Inner projections for two anyons with statistics parameter 1/3 in a trap, with van der Waals repulsion

Two anyons in a plane gain the phase exp(iπα), α = 1/3, on exchange, and their wavefunction vanishes at contact. They have H = ½(p₁² + p₂² + r₁² + r₂²) + V in oscillator units, with V = 50/r⁶ at distance r. E is the lowest level with relative angular momentum −2 + α and an unexcited centre of mass.

Bounds are rounded outwards (lower ones down, upper ones up). Gaps come from the printed numbers.

Write the state as f(r) times the free r^(5/3) exp(−r²/4). On f, H = 11/3 + K + V, and means ⟨…⟩ have the weight r^(13/3) exp(−r²/2). Here Krᵏ = k rᵏ − k(k + 10/3) rᵏ⁻², so Kr = −(13/3)/r + r and Kr² = −32/3 + 2r². Its levels are 0, 2, 4, … ⟨Krᵏ⟩ = 0 and ⟨r⟩ = μ = √2 Γ(19/6)/Γ(8/3) ≈ 2.204228 give ⟨r⁻¹⟩ = (3/13)μ, ⟨r²⟩ = 16/3, ⟨r³⟩ = (19/3)μ, ⟨r⁴⟩ = 352/9, ⟨r⁵⟩ = (475/9)μ, ⟨r⁶⟩ = 9856/27, ⟨r⁷⟩ = (14725/27)μ, ⟨r⁸⟩ = 335104/81, ⟨r⁹⟩ = (544825/81)μ and ⟨r¹⁰⟩ = 13404160/243.

Schwarz's inequality gives V ≥ |g⟩⟨g|/⟨g²/V⟩ for any g. Choosing g = (K − ε)f makes this weaker repulsion solvable: it lifts as many of K's levels above ε as the quadratic form G = ⟨fg⟩ + ⟨g²/V⟩ has negative directions. Try f = 1, with Kf = 0 and 1/V = r⁶/50:
⟨r⁶f²⟩ = ⟨r⁶⟩ = 9856/27.
So G = (4928/675)ε² − ε, negative from 0 to 0.137. Hence E − 11/3 ≥ 0.136.

At ε = 0.777, one level must be lifted:
f = 1 − 1.16r + 0.0614r²
g ≈ 5.02667/r − 1.43193 − 0.25868r + 0.0750922r² (used unrounded)
⟨fg⟩ ≈ ⟨5.0266667/r − 7.2628667 + 1.711r + 0.28724029r² − 0.1029899r³ + 0.0046106611r⁴⟩ ≈ −0.66000
⟨g²/V⟩ ≈ ⟨0.50534756r⁴ − 0.28791406r⁵ − 0.011003264r⁶ + 0.029915039r⁷ − 0.0029627741r⁸ − 0.00077699401r⁹ + 0.00011277677r¹⁰⟩ ≈ 0.65913.
G ≈ −0.00087 < 0, so E − 11/3 ≥ 0.777. Bazley's projection on 1, 2, 4, 8 and 16 of K's eigenfunctions gives 0.136, 0.346, 0.684, 0.8026 and 0.8066.

Building f from the first n of 1, r, r², …, with Rayleigh–Ritz in r, r², r³, …, encloses E − 11/3. Gaps are relative to V's shift of this level, about 0.812.
n | lower | upper | gap | time
2 | 0.61 | 0.91 | 37% | 9 ms
3 | 0.777 | 0.867 | 11% | 10 ms
4 | 0.783 | 0.855 | 8.9% | 10 ms
6 | 0.798 | 0.819 | 2.6% | 20 ms
8 | 0.8094 | 0.8163 | 0.85% | 30 ms
12 | 0.8112 | 0.8124 | 0.15% | 70 ms
16 | 0.81148 | 0.81173 | 0.031% | 0.11 s
24 | 0.811614 | 0.811628 | 0.0017% | 0.25 s
So 4.478280 ≤ E ≤ 4.478295.